Five particles on a line with contact forces, of masses 3, 3, 3, 3 and 1

In the 1D continuum (ħ = 1), five particles with masses 3, 3, 3, 3 and 1 have
H = p₁²/6 + p₂²/6 + p₃²/6 + p₄²/6 + p₅²/2 − 3δ(x₁₂) − 3δ(x₁₃) − 3δ(x₁₅) − 3δ(x₂₃) − 3δ(x₂₅) − 3δ(x₃₅) − 4δ(x₄₅).
E is the bottom of the spectrum at zero total momentum, with no exchange symmetry imposed. Here xᵢⱼ = xᵢ − xⱼ.

Final and intermediate bounds are rounded outwards (lower ones down, upper ones up). Percentage gaps come from the printed bounds.

1. Pairs. If the momentum k is conjugate to a separation x, the lowest level of ak² − gδ(x) is −g²/(4a). A sum of such terms is at least the sum of their minima, and repulsions can be dropped. If each particle splits its kinetic energy equally among its attractive pairs, they get a = 1/9, 1/9, 13/72, 1/9, 13/72, 13/72, 7/24, and E ≥ −(3·9/(1/9) + 3·9/(13/72) + 16/(7/24))/4 = −40713/364 ≥ −111.85.

2. Local energy. The kinks of ψ = exp(−(3/4)(6|x₁₂| + 6|x₁₃| + 3|x₁₅| + 6|x₂₃| + 3|x₂₅| + 3|x₃₅| + 4|x₄₅|)) cancel every δ. With the particles in a given order, ψ decays along each gap at a rate that sums the coefficients across it. Let Q = Σ (change of rate at a particle)²/(its mass). With rates in units of 3/4, Hψ/ψ = −(9/32)Q. Up to symmetry the orders are
12345: rates 15, 18, 9, 13; Q = 15²/3 + 3²/3 + 9²/3 + 4²/3 + 13² = 838/3
12354: rates 15, 18, 9, 4; Q = 15²/3 + 3²/3 + 9²/3 + 5² + 4²/3 = 406/3
12435: rates 15, 18, 22, 13; Q = 15²/3 + 3²/3 + 4²/3 + 9²/3 + 13² = 838/3
12453: rates 15, 18, 22, 15; Q = 15²/3 + 3²/3 + 4²/3 + 7² + 15²/3 = 622/3
12534: rates 15, 18, 19, 4; Q = 15²/3 + 3²/3 + 1² + 15²/3 + 4²/3 = 478/3
12543: rates 15, 18, 19, 15; Q = 15²/3 + 3²/3 + 1² + 4²/3 + 15²/3 = 478/3
14235: rates 15, 19, 22, 13; Q = 15²/3 + 4²/3 + 3²/3 + 9²/3 + 13² = 838/3
14253: rates 15, 19, 22, 15; Q = 15²/3 + 4²/3 + 3²/3 + 7² + 15²/3 = 622/3
15234: rates 15, 22, 19, 4; Q = 15²/3 + 7² + 3²/3 + 15²/3 + 4²/3 = 622/3
41235: rates 4, 19, 22, 13; Q = 4²/3 + 15²/3 + 3²/3 + 9²/3 + 13² = 838/3
By Barta's inequality a worst order, 12345, gives E ≥ −(9/32)·(838/3) = −1257/16 ≥ −78.57.

3. The same ψ as a trial state. An order's weight is its relative multiplicity (1 unless marked) over the product of its rates:
Σ weights = 1/31590 + 1/9720 + 1/77220 + 1/89100 + 1/20520 + 1/76950 + 1/81510 + 1/94050 + 1/25080 + 1/21736 = 2/6075 ≤ 0.00032922,
Σ weights·Q = (838/3)/31590 + (406/3)/9720 + (838/3)/77220 + (622/3)/89100 + (478/3)/20520 + (478/3)/76950 + (838/3)/81510 + (622/3)/94050 + (622/3)/25080 + (838/3)/21736 = 238/3645 ≥ 0.065294,
so E ≤ −(9/32)·0.065294/0.00032922 ≤ −55.78.

Result: −78.57 ≤ E ≤ −55.78. Relative to the trial state's total binding, 55.78, the gaps are 101% (equal shares) and 40.9% (local energy). Orders equivalent to 12345 hold 9.6% of ψ², and those equivalent to 12354, with the largest weight, hold 31.25%.

The same argument bounds each pair of fragments. Their largest Q add up to one of these values, each shown for one split:
2345 and 1: 9²/3 + 3²/3 + 4²/3 + 10² = 406/3
1235 and 4: 15²/3 + 3²/3 + 9²/3 + 9² = 186
1234 and 5: 12²/3 + 12²/3 = 96
345 and 12: 3²/3 + 4²/3 + 7² + 6²/3 + 6²/3 = 244/3
235 and 14: 9²/3 + 3²/3 + 6² = 66
234 and 15: 6²/3 + 6²/3 + 3²/3 + 3² = 36
123 and 45: 12²/3 + 12²/3 + 4²/3 + 4² = 352/3
So the break-up threshold is at least −(9/32)·186 ≥ −52.32, and the cluster is bound by at least 3.46.

Second case. Five particles with masses 3, 3, 3, 1 and 3 have
H = p₁²/6 + p₂²/6 + p₃²/6 + p₄²/2 + p₅²/6 − δ(x₁₂) − δ(x₁₃) − δ(x₁₄) − δ(x₁₅) − δ(x₂₃) − δ(x₂₄) − δ(x₂₅) − δ(x₃₄) − δ(x₃₅).

1. Pairs. If each particle splits its kinetic energy equally among its attractive pairs, they get a = 1/12, 1/12, 5/24, 7/72, 1/12, 5/24, 7/72, 5/24, 7/72, and E ≥ −(3/(1/12) + 3/(5/24) + 3/(7/72))/4 = −711/35 ≥ −20.32.

2. Local energy. The kinks of ψ = exp(−(3/4)(2|x₁₂| + 2|x₁₃| + |x₁₄| + 2|x₁₅| + 2|x₂₃| + |x₂₄| + 2|x₂₅| + |x₃₄| + 2|x₃₅|)) cancel every δ. With rates in units of 3/4, Hψ/ψ = −(9/32)Q. Up to symmetry the orders are
12345: rates 7, 10, 9, 6; Q = 7²/3 + 3²/3 + 1²/3 + 3² + 6²/3 = 122/3
12354: rates 7, 10, 9, 3; Q = 7²/3 + 3²/3 + 1²/3 + 6²/3 + 3² = 122/3
12435: rates 7, 10, 9, 6; Q = 7²/3 + 3²/3 + 1² + 3²/3 + 6²/3 = 106/3
12453: rates 7, 10, 9, 7; Q = 7²/3 + 3²/3 + 1² + 2²/3 + 7²/3 = 38
12534: rates 7, 10, 8, 3; Q = 7²/3 + 3²/3 + 2²/3 + 5²/3 + 3² = 38
12543: rates 7, 10, 8, 7; Q = 7²/3 + 3²/3 + 2²/3 + 1² + 7²/3 = 38
14235: rates 7, 8, 9, 6; Q = 7²/3 + 1² + 1²/3 + 3²/3 + 6²/3 = 98/3
14253: rates 7, 8, 9, 7; Q = 7²/3 + 1² + 1²/3 + 2²/3 + 7²/3 = 106/3
15234: rates 7, 9, 8, 3; Q = 7²/3 + 2²/3 + 1²/3 + 5²/3 + 3² = 106/3
41235: rates 3, 8, 9, 6; Q = 3² + 5²/3 + 1²/3 + 3²/3 + 6²/3 = 98/3
By Barta's inequality a worst order, 12345, gives E ≥ −(9/32)·(122/3) = −183/16 ≥ −11.44.

3. The same ψ as a trial state.
Σ weights = 1/3780 + 1/1890 + 1/3780 + 1/4410 + 1/1680 + 1/3920 + 1/3024 + 1/3528 + 1/1512 + 1/1296 = 83/19845 ≤ 0.0041825,
Σ weights·Q = (122/3)/3780 + (122/3)/1890 + (106/3)/3780 + 38/4410 + 38/1680 + 38/3920 + (98/3)/3024 + (106/3)/3528 + (106/3)/1512 + (98/3)/1296 ≥ 0.15194,
so E ≤ −(9/32)·0.15194/0.0041825 ≤ −10.21.

Result: −11.44 ≤ E ≤ −10.21. Relative to the trial state's total binding, 10.21, the gaps are 99.0% (equal shares) and 12.0% (local energy). Orders equivalent to 12345 hold 6.3% of ψ², and those equivalent to 41235, with the largest weight, hold 18.4%.

The same argument bounds each pair of fragments. Their largest Q add up to one of these values, each shown for one split:
2345 and 1: 5²/3 + 1²/3 + 2² + 4²/3 = 18
1235 and 4: 6²/3 + 2²/3 + 2²/3 + 6²/3 = 80/3
1234 and 5: 5²/3 + 1²/3 + 3²/3 + 3² = 62/3
345 and 12: 3²/3 + 1² + 2²/3 + 2²/3 + 2²/3 = 8
235 and 14: 4²/3 + 4²/3 + 1²/3 + 1² = 12
234 and 15: 3²/3 + 1²/3 + 2² + 2²/3 + 2²/3 = 10
123 and 45: 4²/3 + 4²/3 = 32/3
So the break-up threshold is at least −(9/32)·(80/3) = −7.5, and the cluster is bound by at least 2.71.

Third case. Five particles with masses 3, 3, 3, 3 and 1 have
H = p₁²/6 + p₂²/6 + p₃²/6 + p₄²/6 + p₅²/2 − 2δ(x₁₂) − δ(x₁₃) − δ(x₁₄) − 3δ(x₁₅) − δ(x₂₃) − δ(x₂₄) − 3δ(x₂₅) − δ(x₃₄) − 2δ(x₃₅) − 2δ(x₄₅).

1. Pairs. If each particle splits its kinetic energy equally among its pairs, they get a = 1/12, 1/12, 1/12, 1/6, 1/12, 1/12, 1/6, 1/12, 1/6, 1/6, and E ≥ −(4/(1/12) + 5/(1/12) + 2·9/(1/6) + 2·4/(1/6))/4 = −66.

2. Local energy. The kinks of ψ = exp(−(3/4)(4|x₁₂| + 2|x₁₃| + 2|x₁₄| + 3|x₁₅| + 2|x₂₃| + 2|x₂₄| + 3|x₂₅| + 2|x₃₄| + 2|x₃₅| + 2|x₄₅|)) cancel every δ. With rates in units of 3/4, Hψ/ψ = −(9/32)Q. Up to symmetry, with relative multiplicities marked ×, the orders are
12345 (×2): rates 11, 14, 14, 10; Q = 11²/3 + 3²/3 + 4²/3 + 10² = 446/3
12354 (×2): rates 11, 14, 14, 8; Q = 11²/3 + 3²/3 + 6² + 8²/3 = 302/3
12534 (×2): rates 11, 14, 12, 8; Q = 11²/3 + 3²/3 + 2² + 4²/3 + 8²/3 = 74
13245 (×2): rates 11, 15, 14, 10; Q = 11²/3 + 4²/3 + 1²/3 + 4²/3 + 10² = 454/3
13254 (×2): rates 11, 15, 14, 8; Q = 11²/3 + 4²/3 + 1²/3 + 6² + 8²/3 = 310/3
13425 (×2): rates 11, 15, 15, 10; Q = 11²/3 + 4²/3 + 5²/3 + 10² = 154
13452 (×2): rates 11, 15, 15, 11; Q = 11²/3 + 4²/3 + 4² + 11²/3 = 102
13524 (×2): rates 11, 15, 15, 8; Q = 11²/3 + 4²/3 + 7²/3 + 8²/3 = 250/3
13542: rates 11, 15, 15, 11; Q = 11²/3 + 4²/3 + 4²/3 + 11²/3 = 274/3
15234 (×2): rates 11, 15, 12, 8; Q = 11²/3 + 4² + 3²/3 + 4²/3 + 8²/3 = 86
15324 (×2): rates 11, 15, 15, 8; Q = 11²/3 + 4² + 7²/3 + 8²/3 = 94
31245 (×2): rates 8, 15, 14, 10; Q = 8²/3 + 7²/3 + 1²/3 + 4²/3 + 10² = 430/3
31254 (×2): rates 8, 15, 14, 8; Q = 8²/3 + 7²/3 + 1²/3 + 6² + 8²/3 = 286/3
31425 (×2): rates 8, 15, 15, 10; Q = 8²/3 + 7²/3 + 5²/3 + 10² = 146
31524: rates 8, 15, 15, 8; Q = 8²/3 + 7²/3 + 7²/3 + 8²/3 = 226/3
34125 (×2): rates 8, 12, 15, 10; Q = 8²/3 + 4²/3 + 3²/3 + 5²/3 + 10² = 138
By Barta's inequality the worst order, 13425, gives E ≥ −(9/32)·154 = −693/16 ≥ −43.32.

3. The same ψ as a trial state.
Σ weights = 2/21560 + 2/17248 + 2/14784 + 2/23100 + 2/18480 + 2/24750 + 2/27225 + 2/19800 + 1/27225 + 2/15840 + 2/19800 + 2/16800 + 2/13440 + 2/18000 + 1/14400 + 2/14400 ≤ 0.0016454,
Σ weights·Q = (892/3)/21560 + (604/3)/17248 + 148/14784 + (908/3)/23100 + (620/3)/18480 + 308/24750 + 204/27225 + (500/3)/19800 + (274/3)/27225 + 172/15840 + 188/19800 + (860/3)/16800 + (572/3)/13440 + 292/18000 + (226/3)/14400 + 276/14400 ≥ 0.18369,
so E ≤ −(9/32)·0.18369/0.0016454 ≤ −31.39.

Result: −43.32 ≤ E ≤ −31.39. Relative to the trial state's total binding, 31.39, the gaps are 110% (equal shares) and 38.0% (local energy). Orders equivalent to 13425 hold 4.9% of ψ², and those equivalent to 31254, with the largest weight, hold 9.0%.

The same argument bounds each pair of fragments. Their largest Q add up to one of these values, each shown for one split:
2345 and 1: 7²/3 + 2²/3 + 2²/3 + 7² = 68
1245 and 3: 9²/3 + 2²/3 + 3²/3 + 8² = 286/3
1234 and 5: 8²/3 + 2²/3 + 2²/3 + 8²/3 = 136/3
345 and 12: 4²/3 + 4² + 4²/3 + 4²/3 = 32
245 and 13: 5²/3 + 5² + 2²/3 + 2²/3 = 36
234 and 15: 4²/3 + 4²/3 + 3²/3 + 3² = 68/3
125 and 34: 7²/3 + 1²/3 + 6² + 2²/3 + 2²/3 = 166/3
124 and 35: 6²/3 + 6²/3 + 2²/3 + 2² = 88/3
So the break-up threshold is at least −(9/32)·(286/3) ≥ −26.82, and the cluster is bound by at least 4.57.